The ground-state spin of spins 1 on a 14-site fragment of the triangular lattice

All 14 sites have spin s = 1. H = Σ J Sᵢ·Sⱼ over 19 bonds:
J = 1 on the path 5–6–…–10, 1–2, 1–3, 2–4, 3–6, 3–7, 4–8, 4–9, 6–11, 7–11, 8–12, 9–12, 11–13, 12–14, 13–14
Without diagonalizing, which total spin from 0 to 14 has the least energy E(S)? M is the total Sᶻ.

Bounds are rounded outwards (lower ones down, upper ones up). Differences and the percentage come from the printed bounds.

Lieb–Mattis fails on the loop 3–6–7–3, with its 3 antiferromagnetic bonds. A best collinear state turns 2, 3, 5, 8, 9, 11, 14 down and frustrates 6–7, 8–9, for an energy −19 + 2×2 = −15 and |M| = 0. A matrix-product state certifies E(0) ≤ −20.503. Any sector with a lower bound above that is out.

Split H − 2.5M into solvable pieces, whose minima add up to a lower bound. S(A) sums the spins on the sites A, and a ⊗ b → c gives the sizes of two spins and of their sum. M′ is a piece's own M:
  0.5 S₁·S₃ − 0.5M′ is least at 1 ⊗ 1 → 0: 0.5×(−2) − 0.5×0 = −1; likewise S₂·S₄, S₁₁·S₁₃ and S₁₂·S₁₄
  S₅·S₆ − M′ is least at 1 ⊗ 1 → 0: −2 − 1×0 = −2; likewise S₉·S₁₀
  S₇·S₈ − M′ is least at 1 ⊗ 1 → 0: −2 − 1×0 = −2
  0.5 S₁·S(2,3) − M′ is least at 1 ⊗ 2 → 1: 0.5×(−3) − 1×1 = −2.5; likewise S₂·S(1,4), S₁₃·S(11,14) and S₁₄·S(12,13)
  0.25 S(3,6,7)² − 0.5M′ is least at spin 0: 0.25×0 − 0.5×0 = 0; likewise S(4,8,9)², S(6,7,11)² and S(8,9,12)²
  0.5 S(3,11)·S(6,7) − 0.5M′ is least at 2 ⊗ 2 → 0: 0.5×(−6) − 0.5×0 = −3; likewise S(4,12)·S(8,9)
Bonds in several pieces get their full J: 2×0.5 = 1 on 1–2, 1–3, 3–6, 3–7, 6–7 (and bonds equivalent by symmetry). The pieces' fields total 2×1 + 0.5 = 2.5 on 1, 2, 13, 14; 1 + 3×0.5 = 2.5 on 3, 4, 6, 7, 8, 9, 11, 12; 1 on 5, 10. The field missing on single spins costs at most 2×1.5×1 = 3. Subtract the squares' s(s+1) terms, 6. The sum is −4×1 − 2×2 − 2 − 4×2.5 − 2×3 − 3 − 6 = −35, so at M = S, E(S) ≥ −35 + 2.5S. That reaches −20.503 at S ≈ 5.80, and excludes S ≥ 6.

A moment bound minimizes ⟨H⟩ requiring only ⟨O†O⟩ ≥ 0 for spin polynomials O of a given degree (at degree 3, scalars and vectors on connected sites), and that S² acts as S(S+1) in the moments used. Optimality adds two facts about a sector's lowest state: ⟨[H, Sᵢ·Sⱼ×Sₖ]⟩ = 0, and ⟨[O, [H, O]]⟩ ≥ 0 for O = Σ c Sᵢ·Sⱼ. Certified bounds on E(S) (costs are for S = 0), with a dash where one wasn't run:
S | multiplets | degree 1 (31 moments, <0.1 s) ≥ | degree 2 (1169, 2 s) ≥ | + optimality (1169, 3 s) ≥ | + degree 3 (3155, 14 s) ≥ | trial ≤
0 | 30,537 | −30.001 | −20.823 | −20.744 | −20.568 | −20.503
1 | 83,097 | −29.846 | −20.690 | −20.604 | −20.414 | −20.308
2 | 113,841 | −29.475 | −20.243 | – | – | –
3 | 118,482 | −28.802 | −19.382 | – | – | –
4 | 102,102 | −27.766 | −18.078 | – | – | –
5 | 75,075 | −26.346 | −16.334 | – | – | –
The spins not listed are already excluded.

Degree 1 removes none; degree 2 removes S = 2 to 5; optimality removes none; degree 3 removes S = 1. E(0) is enclosed to 0.065 (0.32% of 20.503). So the ground state has S = 0, as the collinear state suggests. The lowest level of another spin lies between −20.414 + 20.503 = 0.089 and −20.308 + 20.568 = 0.26 higher.

Uncertified, symmetrized ⟨Sᵢ·Sⱼ⟩ at S = 0 in the last relaxation (trial state in brackets), for one bond of each symmetry class: −1.43 (−1.43) on 1–2, −1.37 (−1.36) on 1–3, −0.97 (−0.98) on 3–6, −1.17 (−1.17) on 3–7, −1.67 (−1.67) on 5–6, 0.53 (0.55) on 6–7, −1.37 (−1.37) on 7–8.